Magnetization steps of spins 1 on a square orthobicupola

All 16 sites have spin s = 1. H = Σ J Sᵢ·Sⱼ over 32 bonds:
J = 1 on the path 1–2–…–8, 1–8, 1–9, 1–13, 2–9, 2–13, 3–10, 3–14, 4–10, 4–14, 5–11, 5–15, 6–11, 6–15, 7–12, 7–16, 8–12, 8–16, 9–10, 9–12, 10–11, 11–12, 13–14, 13–16, 14–15, 15–16
Bound the lowest energy E(S) of each total spin. With M the total Sᶻ, which M are provably the ground state's in H − hM?

Bounds on E(S) are rounded outwards (lower ones down, upper ones up), and the largest ε is rounded up. Gaps, steps and percentages come from the printed numbers.

The polarized state has E(16) = 32×1 = 32. A magnon Σ uᵢS⁻ᵢ lowers this by ε if εuᵢ = Σⱼ J sⱼ(uᵢ − uⱼ). Here Σⱼ J sⱼ is 4 on every site, which leads to ε(ε − 2)(ε − 4)⁴(ε − 6)⁴(ε² − 6ε + 6)²(ε² − 10ε + 20) = 0. The largest ε is the top root of ε² − 10ε + 20, just under 7.2361. With each spin split into 2s spins 1/2, magnons are bosons whose hard cores and SᶻSᶻ repulsion (J > 0) only raise the energy, so E(16 − k) ≥ 32 − 7.2361k, and ε is the saturation field.

For S = 1, split H − 1.25M into solvable pieces and their symmetry images, whose minima add up to a lower bound. S(A) sums the spins on the sites A, and a ⊗ b → c gives the sizes of two spins and of their sum. M′ is a piece's own M:
  0.25 S₁·S₈ − 0.25M′ is least at 1 ⊗ 1 → 0: 0.25×(−2) − 0.25×0 = −0.5; likewise S₂·S₃, S₄·S₅ and S₆·S₇
  0.375 S₁·S(8,9,13) is least at 1 ⊗ 3 → 2: 0.375×(−4) = −1.5 [8 images]
  0.125 S₉·S(1,2,10,12) is least at 1 ⊗ 4 → 3: 0.125×(−5) = −0.625 [8 images]
  0.25 S(1,2,9)² − 0.5M′ is least at spin 0: 0.25×0 − 0.5×0 = 0 [8 images]
  0.75 S(9,11)·S(10,12) − 0.75M′ is least at 2 ⊗ 2 → 0: 0.75×(−6) − 0.75×0 = −4.5; likewise S(13,15)·S(14,16)
Bonds in several pieces get their full J: 2×0.5 = 1 on 1–2; 2×0.375 + 0.25 = 1 on 1–8; 0.5 + 0.375 + 0.125 = 1 on 1–9; 0.75 + 2×0.125 = 1 on 9–10 (and bonds equivalent by symmetry). The pieces' fields total 2×0.5 + 0.25 = 1.25 on 1…8; 0.75 + 0.5 = 1.25 on 9…16. Subtract the squares' s(s+1) terms, 12. The sum is −4×0.5 − 8×1.5 − 8×0.625 − 2×4.5 − 12 = −40, so at M = S, E(S) ≥ −40 + 1.25S.

A moment bound minimizes ⟨H⟩ requiring only ⟨O†O⟩ ≥ 0 for spin polynomials O of a given degree, and that S² acts as S(S+1) in the moments used. From degree 2 it also uses two facts about a sector's lowest state: ⟨[H, Sᵢ·Sⱼ×Sₖ]⟩ = 0, and ⟨[O, [H, O]]⟩ ≥ 0 for O = Σ c Sᵢ·Sⱼ. At S = 1 the sizes are 15 (<0.1 s) and 568 (2 s) moments. Certified bounds on E(S), with the pieces retuned for each S:
S | multiplets | magnons ≥ | pieces ≥ | degree 1 ≥ | degree 2 ≥ | trial ≤
15 | 15 | 24.763 | 24.666 | 3.374 | 24.501 | 24.764
14 | 120 | 17.527 | 17.333 | −3.179 | 17.496 | 17.910
13 | 664 | 10.291 | 10.000 | −9.266 | 10.975 | 11.494
12 | 2820 | 3.055 | 3.000 | −14.891 | 4.937 | 5.525
11 | 9708 | −4.181 | −3.000 | −20.058 | −0.622 | 0.011
10 | 28,000 | −11.417 | −9.000 | −24.773 | −5.706 | −5.048
9 | 69,120 | −18.653 | −14.000 | −29.040 | −10.322 | −9.652
8 | 148,122 | −25.889 | −19.000 | −32.865 | −14.475 | −13.802
7 | 278,070 | −33.125 | −23.000 | −36.251 | −18.168 | −17.501
6 | 459,576 | −40.361 | −27.000 | −39.204 | −21.405 | −20.752
5 | 669,240 | −47.598 | −31.000 | −41.726 | −24.183 | −23.560
4 | 854,880 | −54.834 | −34.000 | −43.823 | −26.500 | −25.922
3 | 945,504 | −62.070 | −36.000 | −45.497 | −28.352 | −27.835
2 | 877,320 | −69.306 | −37.500 | −46.750 | −29.737 | −29.289
1 | 625,992 | −76.542 | −38.750 | −47.584 | −30.649 | −30.271
0 | 227,475 | −83.778 | −40.000 | −48.001 | −31.091 | −30.767

Relative to the spectrum's width, about 32 + 30.767 = 62.767, the worst gaps to the trial energies are 84% for magnons (at S = 0), 15% for pieces (at S = 0), 34% for degree 1 (at S = 15) and 1.1% for degree 2 (at S = 8).

M = S is lowest wherever its trial energy − hS is below the lower bound − hS′ of every other spin S′. That proves these steps below saturation:
  M = 0 between h = 0 and −30.649 + 30.767 = 0.118
This, at M = 0, spans 1.6% of the saturation field. The table leaves M = 1, 2, 3, 4, 5, 6, 7, 8, 9, 10, 11, 12, 13, 14 and 15 undecided.